Ising star of five spins with a uniform cavity mode

With Pauli matrices X, Y, Z, and no cut-off on the quanta, whose energy is the unit,
H = h + a†a + gV(a + a†), g = 0.3,
h = X₁ + X₂ + X₃ + X₄ + X₅ + 0.25(Z₁Z₂ + Z₁Z₃ + Z₁Z₄ + Z₁Z₅),
V = Z₁ + Z₂ + Z₃ + Z₄ + Z₅.
Enclose the lowest energy E.

Bounds are rounded outwards (lower ones down, upper ones up). Gaps come from the printed numbers.

h has the lowest level −5.063. With |A|² = A†A, dropping |a + gV|² leaves h − 0.09V² ≥ −5.517, where
V² = 5 + 2(Z₁Z₂ + Z₁Z₃ + Z₁Z₄ + Z₁Z₅ + Z₂Z₃ + Z₂Z₄ + Z₂Z₅ + Z₃Z₄ + Z₃Z₅ + Z₄Z₅).
The bound ignores the commutators
C = [h, V] = −2i(Y₁ + Y₂ + Y₃ + Y₄ + Y₅),
D = [V, C] = −4(X₁ + X₂ + X₃ + X₄ + X₅),
C†C = 20 + 8(Y₁Y₂ + Y₁Y₃ + Y₁Y₄ + Y₁Y₅ + Y₂Y₃ + Y₂Y₄ + Y₂Y₅ + Y₃Y₄ + Y₃Y₅ + Y₄Y₅).

Eigenstates have ⟨[H, Va]⟩ = ⟨(C − V)a − gV²⟩ = 0. Adding cg times this and its adjoint turns the square into |a + g(1 − c)V − gcC|², and leaves h − g²[(1 + c²)V² − c(1 − c)D + c²C†C]. Its lowest level, a lower bound on E for any c, is at least −5.337 at c = 0.15, −5.316 at 0.2, −5.314 at 0.25, −5.332 at 0.3 and −5.433 at 0.4 (near the best of eleven values tried, 9 ms in all). For c = 0.25 the operator is
h − 0.095625V² + 0.016875D − 0.005625C†C = −0.590625 + 0.9325(X₁ + X₂ + X₃ + X₄ + X₅) − 0.045(Y₁Y₂ + Y₁Y₃ + Y₁Y₄ + Y₁Y₅ + Y₂Y₃ + Y₂Y₄ + Y₂Y₅ + Y₃Y₄ + Y₃Y₅ + Y₄Y₅) + 0.05875(Z₁Z₂ + Z₁Z₃ + Z₁Z₄ + Z₁Z₅) − 0.19125(Z₂Z₃ + Z₂Z₄ + Z₂Z₅ + Z₃Z₄ + Z₃Z₅ + Z₄Z₅).

The adiabatic bound works with the coordinate q = (a + a†)/2 instead. The zero-point energy of an oscillator of frequency κ gives a†a ≥ (1 − κ²)q² − (1 − κ)/2, and what is left can be minimized at each q. The lowest level of h + 0.6qV is concave in q, so it lies above its chords, and its slope is at most 3 in size. At q = 0, ±0.25, …, ±1.75 it is at least −5.063, −5.107, −5.233, −5.438, −5.713, −6.049, −6.44, −6.879. With κ = 0.55 the worst piece is −5.063 − 0.176q + 0.6975q² − 0.225, at q ≈ 0.126, so E ≥ −5.300. A finer and wider grid gives −5.279 at κ = 0.6, and a coherent state at q = 0 gives E ≤ −5.062.

Ritz gives −5.181 with 1 quantum, −5.2051 with 2, −5.21206 with 4 and −5.2123548 with 8. From below, E ≥ x if every 32×32 pivot Fₙ = h + n − x − (n + 1)g²VFₙ₊₁⁻¹V is positive, where a completed square shows Fₙ ≥ n/2 for large n. With that and Ritz at 21 quanta, E is in [−5.2123551, −5.2123550] (40 ms). Relative to the shift from h's level (≈ 0.149) the gaps are 204% (square), 68% (commutator) and 45% (adiabatic).

uncertified means | h | V² | D | C†C
lowest level at c = 0 | −4.97 | 6.03 | 19.67 | 16.64
at c = 0.25 | −5.00 | 5.76 | 19.66 | 17.54
Ritz state, with ⟨a†a⟩ ≈ 0.095 | −4.92 | 5.27 | 19.27 | 22.76

As g varies, with the lower bounds on the left:
g | square | commutator (c) | adiabatic (κ) | E | coherent state
0.075 | −5.088 | −5.076 (0.2) | −5.078 (0.97) | [−5.071, −5.070] | −5.062
0.15 | −5.163 | −5.116 (0.2) | −5.114 (0.9) | [−5.094, −5.093] | −5.062
0.225 | −5.299 | −5.190 (0.2) | −5.178 (0.8) | [−5.138, −5.137] | −5.062
0.3 | −5.517 | −5.314 (0.25) | −5.279 (0.6) | [−5.213, −5.212] | −5.062
0.45 | −6.457 | −6.079 (0.2) | −6.136 (0.1) | [−5.799, −5.798] | −5.654
0.6 | −9.102 | −8.952 (0.1) | −9.285 (0.05) | [−8.817, −8.816] | −8.787